Ground-state bootstrap of two coupled Kerr oscillators with two- and three-photon driving

Bosonic modes a and b have, with no cut-off on the number of quanta,
  H = a†²a² − 3a†a + 0.25(a†³ + a³) + b†²b² − b†b − 0.5(b†² + b²) − 0.25(a†b + b†a).
Bound its lowest eigenvalue E₀ on both sides.

Bounds, including derived ones, are rounded outwards (lower ones down, upper ones up). Widths, growth factors and percentages come from the printed numbers.

Means are taken in a ground state, averaged over complex conjugation, so they are real. The equations of motion are
  [a, H] = 2a†a² + 0.75a†² − 3a − 0.25b
  [b, H] = 2b†b² − 0.25a − b† − b
Stationarity, ⟨[O, H]⟩ = 0, gives
  O = a: 2⟨a†a²⟩ + 0.75⟨a²⟩ − 3⟨a⟩ − 0.25⟨b⟩ = 0
  O = b: 2⟨b†b²⟩ − 0.25⟨a⟩ − 2⟨b⟩ = 0
  O = a²: 4⟨a†a³⟩ + 1.5⟨a†a²⟩ − 4⟨a²⟩ − 0.5⟨ab⟩ + 1.5⟨a⟩ = 0
  O = a†b: −2⟨a†b†a²⟩ + 2⟨b†²ab⟩ − 0.75⟨a²b⟩ − 0.25⟨a†a⟩ − ⟨ab⟩ + 2⟨b†a⟩ + 0.25⟨b†b⟩ = 0
  O = ab: 2⟨a†a²b⟩ + 2⟨b†ab²⟩ + 0.75⟨b†a²⟩ − 0.25⟨a²⟩ − 4⟨ab⟩ − ⟨b†a⟩ − 0.25⟨b²⟩ = 0
No operator lowers the ground energy, so ⟨O†[H, O]⟩ ≥ 0:
  O = a: −2⟨a†²a²⟩ − 0.75⟨a³⟩ + 3⟨a†a⟩ + 0.25⟨b†a⟩ ≥ 0
  O = a†: 2⟨a†²a²⟩ + 0.75⟨a³⟩ + ⟨a†a⟩ − 0.25⟨b†a⟩ − 3 ≥ 0
  O = b: −2⟨b†²b²⟩ + 0.25⟨b†a⟩ + ⟨b²⟩ + ⟨b†b⟩ ≥ 0
  O = b†: 2⟨b†²b²⟩ − 0.25⟨b†a⟩ − ⟨b²⟩ + 3⟨b†b⟩ − 1 ≥ 0
  O = a†a: −2.25⟨a³⟩ + 0.25⟨b†a⟩ ≥ 0
  O = a†b: 2⟨a†²b†a²b⟩ − 2⟨a†b†²ab²⟩ + 0.75⟨b†a³b⟩ + 0.25⟨a†b†a²⟩ + ⟨a†ab²⟩ + 2⟨a†b†ab⟩ − 0.25⟨b†²ab⟩ − 2⟨b†²b²⟩ + 0.25⟨b†a⟩ + ⟨b²⟩ − 2⟨b†b⟩ ≥ 0

For a short certificate, H equals −9.2 + v†Gv, where the positive pivots of G's Gaussian elimination show that it is a sum of squares:
  v = (a², b†b, a†a, b, a, b†, a†, 1), G = [0.227, 0, 0, 0, −0.0042, 0, 0.25, −0.043; 0, 1, 0, −0.036, 0.002, 0.036, −0.002, −1.64; 0, 0, 0.773, 0.018, −0.0198, −0.018, 0.024, −2.09; 0, −0.036, 0.018, 1.026, −0.318, −0.5, −0.15, −0.056; −0.0042, 0.002, −0.0198, −0.318, 0.103, 0.15, 0.043, 0.074; 0, 0.036, −0.018, −0.5, 0.15, 0.254, 0.068, 0.02; 0.25, −0.002, 0.024, −0.15, 0.043, 0.068, 0.304, −0.098; −0.043, −1.64, −2.09, −0.056, 0.074, 0.02, −0.098, 8.642], pivots ≈ 0.23, 1.0, 0.77, 1.0, 0.0040, 0.0037, 0.0032, 0.29
So E₀ ≥ −9.2. With squares only, the optimum has ⟨(a†a − 2)(a†a − 3)⟩ = −0.10, which no whole number of quanta allows. Imposing the sign of such products, near the mean numbers that diagonalization gives for the Kerr modes and their total, closes 1.7% of its distance from the best upper bound found below.

By themselves, squares O†O with O above degree 2 add nothing, since their leading terms can't cancel. They count in the rows that impose both ⟨O†O⟩ ≥ 0 and ⟨O†[H, O]⟩ ≥ 0, which do not use the products. The table has the least and greatest ⟨H⟩ that the constraints allow, for all O up to a degree, from exactly checked semidefinite duals. The width between them is relative to 0.915, the best upper bound's gain over the best coherent state, whose energy is about −5.168.

constraints | free moments | lower | upper | width | seconds
squares only | 37 | −7.293 | none | — | 0.05
squares and such products | 37 | −7.273 | none | — | 0.08
both, degree 2 | 55 | −7.287 | −1.586 | 6.2 | 0.1
both, degree 3 | 129 | −6.234 | −3.343 | 3.2 | 2
both, degree 4 | 241 | −6.0860 | −5.248 | 0.92 | 24

A trial state with 30 oscillator states a mode gives E₀ ≤ −6.0829. With constraints left out at degree 3, each bound's distance from the opposite end of the best interval, [−6.0860, −6.0829], grows by the factor in brackets:

restriction | lower | upper
O above degree 2 only annihilates | −6.589 (×3.3) | −1.916 (×1.5)
O above degree 2 has at most one creation operator | −6.563 (×3.2) | −2.157 (×1.4)
no O above degree 2 mixes modes | −6.314 (×1.5) | −3.047 (×1.1)
⟨O†[H, O]⟩ ≥ 0 only to degree 2, stationarity kept | −6.264 (×1.2) | −2.174 (×1.4)
⟨O†O⟩ only to degree 2 | −7.282 (×7.9) | −3.055 (×1.1)

With ⟨H⟩ at most the trial state's energy, the constraints bound other means, beside uncertified values.

mean of | certified at degree 3 | an optimum with squares only
a†a | [1.94, 2.51] | 2.67
b†b | [1.11, 1.50] | 1.37
a†²a² | [2.4, 4.5] | 4.58
a† + a | [−2.4, 1.5] | −0.070
a†² + a² | [−1.0, 2.9] | 0.21
a†b + b†a | [0.9, 3.0] | 2.09
a†b† + ab | [0.005, 2.8] | 1.25
a†b†ab | [2.2, 3.6] | 3.57

The best coherent state, rounded to a = −1.5 and b = −1.1, gives E₀ ≤ −5.155. On the Fock states |1, 2⟩, |2, 1⟩, |2, 3⟩, |3, 0⟩, |5, 1⟩,
  H = [−3, −0.5, 0, 0, 0; −0.5, −5, −0.5√6, −0.25√3, 0.5√15; 0, −0.5√6, −1, 0, 0; 0, −0.25√3, 0, −3, 0; 0, 0.5√15, 0, 0, 4],
and the vector (0.18, 1, 0.25, 0.15, −0.2) gives E₀ ≤ −5.84. The ratio ⟨a†²a²⟩/⟨a†a⟩² is in [0.38, 1.20], which doesn't decide between bunching and antibunching.